Weighted clusters for the spin-1/2 J–Q model on a modulated simple cubic lattice, J = (1, 0.6), Q = 1

Spins 1/2 sit on an infinite simple cubic lattice with a periodic pattern of couplings. Its 3D cell has eight sites (A1 to A8), and A5(0,0,−1) is A5 shifted by (0,0,−1) cells. Each cell's 24 bonds form two symmetry classes:
class 1, J₁ = 1: A1–A2, A1–A3, A1–A5(0,0,−1), A2–A4(0,0,−1), A2–A8, A3–A7(0,0,−1), A3–A8, A4–A5, A4–A6, A5–A7, A6–A7, A6–A8(0,0,1) (making 8-site groups)
class 2, J₂ = 0.6: A1–A2(−1,0,0), A1–A3(0,1,0), A1–A5, A2–A4, A2–A8(0,1,0), A3–A7, A3–A8(−1,0,0), A4–A5(1,0,0), A4–A6(0,1,0), A5–A7(0,1,0), A6–A7(1,0,0), A6–A8 (making 8-site groups)
H = Σ J Sᵢ·Sⱼ − Q Σ R counts each bond once, with Q = 1 and ħ = 1. Each cell has a term R on the rings A1–A2(−1,0,0)–A4(−1,0,0)–A5, A1–A2(−1,0,0)–A8(−1,1,0)–A3(0,1,0), A1–A3(0,1,0)–A7(0,1,0)–A5, A2–A4–A6(0,1,0)–A8(0,1,0), A3–A7–A6(−1,0,0)–A8(−1,0,0) and A4–A5(1,0,0)–A7(1,1,0)–A6(0,1,0). On a ring 1–2–3–4, R = Π₁₂Π₃₄ + Π₁₄Π₂₃, with the singlet projector Πᵢⱼ = 1/4 − Sᵢ·Sⱼ. Bound the ground-state energy per site, e.

Bounds are rounded outwards (lower ones down, upper ones up). Gaps and percentages come from the printed numbers.

Let c₁, c₂ be the means of ⟨S·S⟩ over each class and r that of ⟨R⟩ over the rings. Then e = 1.5 c₁ + 0.9 c₂ − 0.75 r. One bond has S·S = −3/4, 1/4 at total spin 0, 1, with levels −0.75, 0.25 in class 1; −0.45, 0.15 in class 2. R lies between 0 and 3/2. Term by term, e ≥ −(3/2) × 0.75 − (3/2) × 0.45 − (3/4) × 1.5 = −2.9250.

Any state bounds e from above. These repeat a unit along the given cell vectors, perhaps with commuting or disjoint gates on top, so that interval arithmetic can evaluate them on the infinite lattice.
optimized unit | repeated by | e ≤
eight unentangled spins | (1,0,0) (0,1,0) (0,0,1) | −0.975 + 10⁻⁶
one 16-site cluster | (1,0,0) (0,1,0) (0,0,2) | −1.0671
one 16-site cluster joined by four 4-site gates | (1,0,0) (0,1,0) (0,0,2) | −1.2100

For Anderson's cluster bound, spread one cell's total couplings, 12 for c₁, 7.2 for c₂ and −6 for r, over the matching terms in a cluster, to make an operator W. Averaged over its symmetry copies, ⟨W⟩ = 8e in the ground state, so e ≥ λ/8 for its lowest eigenvalue λ. The weights can be tuned, and other terms added with weights that cancel over equivalent places, since neither changes that average. These are six of 41 clusters tried with tuned weights, each the best trade-off of bound and simplicity in its size range, except II, picked as a weaker contrast:
I, a class-2 bond with five of its ten neighbours: A1, A2(−1,0,0), A1(−1,0,0), A4(−1,0,0), A8(−1,1,0), A5, A3(0,1,0)
II, a class-2 square with four of its 16 neighbours: A1, A5, A4(−1,0,0), A2(−1,0,0), A3, A7, A6(−1,0,0), A8(−1,0,0)
III, A1 with its six neighbours and two further sites: A1, A2(−1,0,0), A3, A5(0,0,−1), A2, A5, A3(0,1,0), A4(−1,0,0), A8(−1,1,0)
IV, A1 with its six neighbours and four further sites: A1, A5, A2(−1,0,0), A3(0,1,0), A4(−1,0,0), A7(0,1,0), A8(−1,1,0), A6(−1,1,0), A2, A3, A5(0,0,−1)
V, A1 with its six neighbours and six further sites: A1, A2, A3, A5(0,0,−1), A5, A2(−1,0,0), A3(0,1,0), A4(−1,0,0), A7(0,1,0), A8(−1,1,0), A6(−1,0,0), A6(0,1,0), A6(−1,1,−1)
VI, a class-2 bond with its ten neighbours and four further sites: A1, A2(−1,0,0), A2, A1(−1,0,0), A5, A3(0,1,0), A4(−1,0,0), A8(−1,1,0), A7(0,1,0), A6(−1,1,0), A1(1,0,0), A2(−2,0,0), A3, A5(0,0,−1), A8(−1,0,0), A4(−1,0,−1)

The table has certified lower bounds on e, with the number of free weights in brackets. The gap is from a row's best bound to the best trial state's energy, relative to 1.1163, that state's depth below the infinite-temperature energy −0.09375.
cluster | sites | bonds by class | equal weights | tuned weights | added pair terms | added four-site terms | gap | seconds
I | 7 | 1+7 | −1.8739 | −1.5905 (3) | −1.5761 (6) | −1.5695 (20) | 32% | 0.1
II | 8 | 4+8 | −1.7778 | none free | none free | none free | 51% | 0.1
III | 9 | 3+7 | −1.6033 | −1.4226 (4) | −1.4116 (12) | −1.4077 (103) | 18% | 1
IV | 11 | 3+12 | −1.5534 | −1.3996 (3) | −1.3958 (7) | −1.3956 (39) | 17% | 0.4
V | 13 | 6+9 | −1.5260 | −1.4074 (2) | −1.3795 (8) | −1.3734 (58) | 15% | 35
VI | 16 | 6+16 | −1.5232 | −1.3930 (9) | −1.3833 (25) | not run | 16% | 33
On V, tuned weights close 38% of the gap from −1.5260, added pair terms 8.8% and added four-site terms 1.9%. The 7 sites of I beat the 8 of II by 0.2083.

Number the sites of IV from 1 to 11. Each row's terms share its weight evenly.
for | terms | equal weight | mean in a ground state of that W | tuned weight
c₁ | 1–9, 1–10, 1–11 | 12 | −0.375 | 12
c₂ | 1–2, 1–3, 1–4 | 1.8 | −0.216 | 13.3
c₂ | 2–5, 2–6, 3–5, 3–7, 4–6, 4–7 | 3.6 | −0.390 | −5.2
c₂ | 5–8, 6–8, 7–8 | 1.8 | −0.390 | −0.9
r | 1–3–5–2, 1–3–7–4, 1–4–6–2 | −3 | 0.722 | −5.1
r | 3–5–8–7, 4–6–8–7, 5–2–6–8 | −3 | 1.087 | −0.9
Equal weights let r be 0.722 on 1–3–5–2 but 1.087 on the equivalent 3–5–8–7. Tuning gives these two terms the weights −1.7 and −0.30, and both means become 0.919 in a mixture of the tuned W's lowest states. For total Sᶻ = 1/2, 3/2, 5/2, 7/2, 9/2, W's lowest levels are −11.1962, −11.1962, −10.7313, −10.3205, −9.9026, and no other sector goes below the least of them. With these rounded weights, interval Cholesky factorization proves W ≥ −11.1962, so e ≥ −1.3996.

That optimum still tells apart operators that the lattice makes equivalent. Added terms equalize the set below, the best of up to four tried, using one of the four further free weights.
added terms | mean beforehand | weight
S·S on 1–8 | −0.141 | 1.1
S·S on 2–7, 3–6, 4–5 | −0.194 | −1.1
The six earlier weights are now 12, 14.3, −6.2, −0.9, −5.1, −0.9. With this rounding, W ≥ −11.1664, so e ≥ −1.3958, a gain of 0.0038.

The best lower bound is the table's entry for V with added four-site terms, whose certificate isn't printed. So −1.3734 ≤ e ≤ −1.2100, which is 0.2350 to 0.3984 below the unentangled state's −0.975. Diagonalizing 16 sites with periods (1,1,0) (1,0,1) (0,1,1) gives an uncertified −1.3679.
uncertified mean | optimum of cluster V | best trial state | difference × coefficient in e
c₁ | −0.2359 | −0.2242 | 0.0176
c₂ | −0.3658 | −0.3321 | 0.0303
r | 0.9202 | 0.7664 | 0.1154
The last column adds up to 0.1633, which differs from cluster V's gap of 0.1634 owing to rounding.

Retuning cluster IV, without added terms, at other values of Q gives these bounds, beside its uncertified means:
Q | e ≥ | c₁ | c₂ | r
0.25 | −0.9342 | −0.34 | −0.32 | 0.70
0.5 | −1.0755 | −0.31 | −0.35 | 0.80
0.75 | −1.2319 | −0.28 | −0.36 | 0.87
1.25 | −1.5758 | −0.23 | −0.37 | 0.96
1.5 | −1.7586 | −0.21 | −0.37 | 0.99
2 | −2.1377 | −0.17 | −0.38 | 1.03
Used as a trial state at another Q, the original ground state has energy e + (−0.75 r)(Q − 1), which can't be below that row's bound. Since e ≤ −1.2100, Q = 2 gives r ≤ (−2.1377 + 1.2100)/(−0.75) ≤ 1.237 and Q = 0.25 gives r ≥ (−0.9342 + 1.2100)/0.5625 ≥ 0.490.